Cutting a C₈H₈ hydrocarbon with one square into fragments: lower bounds in the Hubbard model

The molecule is C₈H₈, with the SMILES C=CC(=C)C1=CC=C1. Its eight carbons, numbered in that order, have one π orbital each, and the eight bonds are 1–2–3–4, 5–6–7–8, 3–5 and 5–8. The Hamiltonian is H = −t Σ hᵢⱼ + U Σ nᵢ↑nᵢ↓, where hᵢⱼ = Σσ (c†ᵢσ cⱼσ + h.c.) hops along a bond. Here t = 1 and U = 2, so energies are in units of t.

We bound E₀, the lowest energy of this finite lattice model with eight π electrons, using interacting pieces of at most six atoms.

Bounds are rounded outwards (lower ones down, upper ones up), unless marked “about”. Gaps and percentages come from the printed numbers.

From above, the best determinant found, which breaks spin symmetry with |n↑ − n↓| up to 0.66, gives −5.668 and a Lanczos vector of spin 0 over 4900 determinants gives E₀ ≤ −6.131, with a hopping energy of −8.39. For a lower bound, put xᵢ = nᵢ − 1 and qᵢ = xᵢ²/2. Since Σxᵢ = 0, the on-site terms equal 2Σqᵢ. If H is cut into pieces, E₀ is at least the sum of their lowest eigenvalues, each taken over all electron numbers N and spins S (Anderson's bound).

Start with the stars (an atom and its neighbours). A piece that lies inside a larger one is dropped. Each term is shared equally among those of the six pieces that contain it. Like pieces share a row.

piece | how many | N, S | energy ≥
−h₁₂ − (1/2)h₂₃ + 2q₁ + q₂ + (2/3)q₃ | 1 | 3, 1/2 | −1.5767
−(1/2)(h₂₃ + h₃₅) − h₃₄ + q₂ + (2/3)q₃ + 2q₄ + (1/2)q₅ | 1 | 4, 1 | −1.8302
−(1/2)(h₃₅ + h₅₆ + h₅₈) + (2/3)(q₃ + q₆ + q₈) + (1/2)q₅ | 1 | 4, 1 | −1.3690
−(1/2)(h₅₆ + h₆₇) + (1/2)q₅ + (2/3)(q₆ + q₇) | 2 | 3, 1/2 | −1.0743
−(1/2)(h₆₇ + h₇₈) + (2/3)(q₆ + q₇ + q₈) | 1 | 3, 1/2 | −1.0513

So E₀ ≥ −1.5767 − 1.8302 − 1.3690 − 2×1.0743 − 1.0513 = −7.9758. The pieces' ground states disagree: ⟨h₅₆⟩ is 1.13 in {3, 5, 6, 8} but 1.41 in {5, 6, 7} (the symmetry-averaged trial state has 0.84), and ⟨q₅⟩ is 0.070 in {2, 3, 4, 5} but 0.217 in {3, 5, 6, 8} (the trial state has 0.153). Moving a little of a term to the piece where it contributes the higher energy raises the sum.

The next table tunes the shares, then adds a free-electron piece that spans the whole graph (its minimum is −Σ|one-electron levels|), and then lets overlapping pieces trade terms Sᵢ·Sⱼ, xᵢxⱼ and longer hops that cancel in the sum. A linking piece is a bond that those rings miss, with its neighbours if that makes at most six.

pieces | how many | atoms in each | equal | tuned | free piece | trades | gap/hopping energy | seconds
bonds | 8 | 2 | −12.524 | −12.493 | −8.006 | −8.006 | 22% | 1.1
stars | 6 | 3–4 | −7.976 | −7.379 | −6.872 | −6.834 | 8.4% | 2.0
connected triples | 10 | 3 | −8.767 | −8.107 | −7.156 | −7.119 | 12% | 2.7
squares with linking pieces | 3 | 4–6 | −6.918 | −6.381 | −6.381 | −6.289 | 1.9% | 6.3
connected sets of four | 11 | 4 | −8.616 | −6.475 | −6.475 | −6.376 | 2.9% | 4.9
bonds with all their neighbours | 3 | 5–6 | −7.097 | −6.263 | −6.263 | −6.222 | 1.1% | 7.3

For the bonds with all their neighbours, the three steps remove 86%, 0% and 4% of the equal shares' gap. Without the free piece, the tuned bonds do worse than simply dropping U, which gives about −9.02.

Here is a whole certificate on the bonds with all their neighbours, with the shares from the column “trades” rounded. A piece's slack is its mean in the trial state less its bound.

piece | copies | N, S | energy ≥ | slack
−h₁₂ − 0.72h₂₃ − 0.45h₃₄ − 0.25h₃₅ + 2q₁ + 1.99q₂ + 1.25q₃ + 1.45q₄ − 0.07q₅ − 0.01x₂x₃ + 0.05x₂x₄ − 0.02x₂x₅ + 0.26x₃x₄ + 0.03x₃x₅ + 0.04x₄x₅ − 0.1S₂·S₃ − 0.09S₂·S₄ − 0.07S₂·S₅ − 0.13S₃·S₄ + 0.04S₃·S₅ + 0.1S₄·S₅ | 1 | 4, 0 or 6, 0 | −2.070 | 0.021
−0.24h₂₃ − 0.02(h₂₆ + h₂₈) − 0.49h₃₄ − 0.38h₃₅ − 0.04(h₄₆ + h₄₈) − 0.05(h₅₆ + h₅₈) + 0.01q₂ + 0.71q₃ + 0.55q₄ + 0.25q₅ + 0.01(x₂x₃ + x₃x₅) − 0.05x₂x₄ + 0.02x₂x₅ − 0.26x₃x₄ + 0.05(x₃x₆ + x₃x₈ + x₅x₆ + x₅x₈) − 0.04x₄x₅ + 0.1S₂·S₃ + 0.09S₂·S₄ + 0.07S₂·S₅ + 0.13S₃·S₄ + 0.15S₃·S₅ − 0.14(S₃·S₆ + S₃·S₈) − 0.1S₄·S₅ + 0.01(S₅·S₆ + S₅·S₈ + S₆·S₈) | 1 | 6, 0 | −1.123 | 0.030
−0.37h₃₅ − 0.07h₃₇ − 0.95(h₅₆ + h₅₈) − 0.96(h₆₇ + h₇₈) + 0.04q₃ + 1.82q₅ + 2(q₆ + q₇ + q₈) − 0.04x₃x₅ − 0.05(x₃x₆ + x₃x₈ + x₅x₆ + x₅x₈) − 0.19S₃·S₅ + 0.14(S₃·S₆ + S₃·S₈) − 0.01(S₅·S₆ + S₅·S₈ + S₆·S₈) | 1 | 5, 1/2 | −2.773 | 0.019
−0.04(h₂₃ + h₆₇ + h₇₈) + 0.02(h₂₆ + h₂₈) − 0.06h₃₄ + 0.07h₃₇ + 0.04(h₄₆ + h₄₈) | 1 | free | −0.276 | 0.041

So E₀ ≥ −2.070 − 1.123 − 2.773 − 0.276 = −6.242. The slacks add up to 0.111, which is this certificate's gap, and 37% of that lies in the free piece. The best entry in the table of all the cuts gives −6.222 ≤ E₀ ≤ −6.131.